Weighted clusters for the transverse-field Ising ferromagnet on a modulated honeycomb lattice, J = (−1, −0.2, −0.6), h = 1.5

Spins 1/2 with Pauli matrices X, Y, Z sit on an infinite honeycomb lattice with a periodic pattern of couplings. Its 2D cell has eight sites (A1 to A6, B1, B2), and B1(−1,1) is B1 shifted by (−1,1) cells. Each cell's twelve bonds form three symmetry classes:
class 1, J₁ = −1: A1–A3, A2–A4, A5–A6 (making dimers)
class 2, J₂ = −0.2: A1–A2, A3–A6, A4–A5 (making dimers)
class 3, J₃ = −0.6: A1–B2, A2–B1, A3–B1(−1,1), A4–B2(0,−1), A5–B1(−1,0), A6–B2(−1,0) (making three-arm stars)
H = Σ J ZᵢZⱼ − h Σ Xᵢ counts each bond once, with h = 1.5. Bound the ground-state energy per site, e.

Bounds are rounded outwards (lower ones down, upper ones up), and a tiny safety margin can shift even round values. Unless stated otherwise, gaps and percentages come from the printed numbers.

Let z₁, z₂, z₃ be the means of ⟨ZZ⟩ over each class and x(A), x(B) those of ⟨X⟩ over each letter's sites. Then e = −0.375 z₁ − 0.075 z₂ − 0.45 z₃ − 1.125 x(A) − 0.375 x(B). A site's X term anticommutes with its half of its bonds, of norm 0.9 at an A site and 0.9 at a B site. Their squares add, so e ≥ −(3/4)√(1.5² + 0.9²) − (1/4)√(1.5² + 0.9²) ≥ −1.7493.

Any state bounds e from above. These repeat a unit along the given cell vectors, perhaps with commuting or disjoint gates on top, so that interval arithmetic can evaluate them on the infinite lattice.
optimized unit | repeated by | e ≤
eight unentangled spins | (1,0) (0,1) | −1.525 + 10⁻⁶
eight spins with 12 commuting gates exp(−iθSᶻSᶻ), one a bond, in local axes | (1,0) (0,1) | −1.6031
one 16-site cluster | (1,0) (1,−2) | −1.5981
one 16-site cluster joined by four 4-site gates | (1,0) (1,−2) | −1.6101

For Anderson's cluster bound, spread one cell's total couplings, −3 for z₁, −0.6 for z₂, −3.6 for z₃, −9 for x(A) and −3 for x(B), over the matching terms in a cluster, to make an operator W. Averaged over its symmetry copies, ⟨W⟩ = 8e in the ground state, so e ≥ λ/8 for its lowest eigenvalue λ. The weights can be tuned, and other terms added with weights that cancel over equivalent places, since neither changes that average. These are five of 35 clusters tried with tuned weights, each the best trade-off of bound and simplicity in its size range, except IV, picked as a weaker contrast:
I, A1 with its three neighbours and two further sites: A1, A3, B2, A2, A4(0,1), A6(1,0)
II, A1 with its three neighbours and four further sites: A1, A3, B2, A2, A4(0,1), B1(−1,1), A6, A6(1,0)
III, B1 with its three neighbours and six further sites: B1, A2, A5(1,0), A3(1,−1), A1, A4(1,0), A6(1,−1), A4, A6(1,0), A1(1,−1)
IV, a hexagon with two of its six neighbours and two further sites: A1, A2, B1, A5(1,0), A6(1,0), B2, A3, A4, A5, A6
V, a hexagon with its six neighbours: A1, A2, A4, A5, A6, A3, B1, B2, B1(−1,0), B2(−1,0), B2(0,−1), B1(−1,1)

The table has certified lower bounds on e, with the number of free weights in brackets. The gap is from a row's best bound to the best trial state's energy, relative to that energy's magnitude, 1.6101.
cluster | sites | bonds by class | equal weights | tuned weights | added pair terms | added three-site terms | gap | seconds
I | 6 | 1+1+3 | −1.7057 | −1.6311 (6) | −1.6266 (19) | −1.6266 (37) | 1.0% | 0.2
II | 8 | 1+2+4 | −1.7397 | −1.6235 (10) | −1.6192 (42) | −1.6192 (137) | 0.57% | 5
III | 10 | 3+3+3 | −1.6749 | −1.6209 (2) | −1.6205 (8) | −1.6205 (22) | 0.65% | 1
IV | 10 | 4+3+4 | −1.6475 | −1.6289 (7) | −1.6247 (27) | −1.6247 (80) | 0.91% | 3
V | 12 | 3+3+6 | −1.6376 | none free | −1.6347 (3) | not run | 1.5% | 2
On II, tuned weights close 90% of the gap from −1.7397, added pair terms 3.3% and added three-site terms none. The 8 sites of II beat the 12 of V by 0.0155.

Number the sites of II from 1 to 8. Each row's terms share its weight evenly.
for | terms | equal weight | mean in a ground state of that W | tuned weight
z₁ | 1–2 | −3 | 0.745 | −3
z₂ | 1–4 | −0.3 | 0.138 | −0.4
z₂ | 2–7 | −0.3 | 0.138 | −0.2
z₃ | 1–3 | −0.9 | 0.417 | −1.8
z₃ | 2–6 | −0.9 | 0.373 | −0.8
z₃ | 3–5 | −0.9 | 0.324 | −0.5
z₃ | 3–8 | −0.9 | 0.324 | −0.5
x(A) | 1 | −1.5 | 0.625 | −5.1
x(A) | 2 | −1.5 | 0.629 | −3.4
x(A) | 4 | −1.5 | 0.990 | −0.1
x(A) | 5 | −1.5 | 0.942 | −0.2
x(A) | 7 | −1.5 | 0.990 | 0
x(A) | 8 | −1.5 | 0.942 | −0.2
x(B) | 3 | −1.5 | 0.829 | −2.7
x(B) | 6 | −1.5 | 0.923 | −0.3
Equal weights let x(A) be 0.625 on site 1 but 0.990 on the equivalent site 7. Tuning gives these two terms the weights −5.1 and 0, and both means become 0.895 in a mixture of the tuned W's lowest states. With these rounded weights, interval Cholesky factorization proves W ≥ −12.9892, so e ≥ −1.6237. The table's −1.6235 comes from a separate certificate, with the weights tuned to seven decimals.

That optimum still tells apart operators that the lattice makes equivalent. Added terms equalize the sets (a), (b) and (c) in turn, each the best of up to four tried, using five of the 32 further free weights.
set | added terms | mean just before its turn | weight
(a) | Z₁Z₅ | 0.148 | −0.09
(a) | Z₁Z₈ | 0.148 | −0.06
(a) | Z₅Z₈ | 0.339 | 0.15
(b) | Y₃Y₄ | −0.024 | 0.11
(b) | Y₅Y₆ | −0.103 | −0.05
(b) | Y₆Y₇ | −0.129 | −0.06
(c) | Y₃Y₇ | −0.007 | 0.05
(c) | Y₄Y₆ | −0.141 | −0.05
The 15 earlier weights are now −3, −0.34, −0.26, −1.65, −0.73, −0.6, −0.62, −5.09, −3.56, −0.09, −0.08, −0.06, −0.12, −2.85, −0.15. With this rounding, W ≥ −12.9622, so e ≥ −1.6203, a gain of 0.0034. With unrounded weights, the three steps bring 65%, 18% and 17% of the gain. The table's −1.6192 comes from a separate certificate, with all 42 free weights tuned to seven decimals.

The best lower bound is the table's entry for II with added pair terms, whose certificate isn't printed. So −1.6192 ≤ e ≤ −1.6101, which is 0.0851 to 0.0942 below the unentangled state's −1.525. Quantum Monte Carlo on 800 sites at temperature 1/10 gives an uncertified −1.6135 ± 0.0004.
uncertified mean | optimum of cluster II | best trial state | difference × coefficient in e
z₁ | 0.3592 | 0.3287 | 0.0114
z₂ | 0.1566 | 0.0518 | 0.0079
z₃ | 0.2645 | 0.2123 | 0.0235
x(A) | 0.9005 | 0.9221 | −0.0243
x(B) | 0.9083 | 0.9338 | −0.0096
The last column adds up to 0.0089, which differs from cluster II's gap of 0.0091 owing to rounding.

Retuning cluster III, without added terms, at other values of h gives these bounds, beside some of its uncertified means:
h | e ≥ | x(A) | x(B)
0 | −0.9001 | 0.00 | 0.00
0.5 | −0.9708 | 0.29 | 0.29
1 | −1.2080 | 0.69 | 0.68
2 | −2.0873 | 0.95 | 0.96
2.5 | −2.5687 | 0.97 | 0.97
3.5 | −3.5484 | 0.98 | 0.99
Used as a trial state at another h, the original ground state has energy e + (−0.75 x(A) − 0.25 x(B))(h − 1.5), which can't be below that row's bound. Since e ≤ −1.6101, h = 2 gives 0.75 x(A) + 0.25 x(B) ≤ (−2.0873 + 1.6101)/(−0.5) ≤ 0.955 and h = 1 gives 0.75 x(A) + 0.25 x(B) ≥ (−1.2080 + 1.6101)/0.5 ≥ 0.804.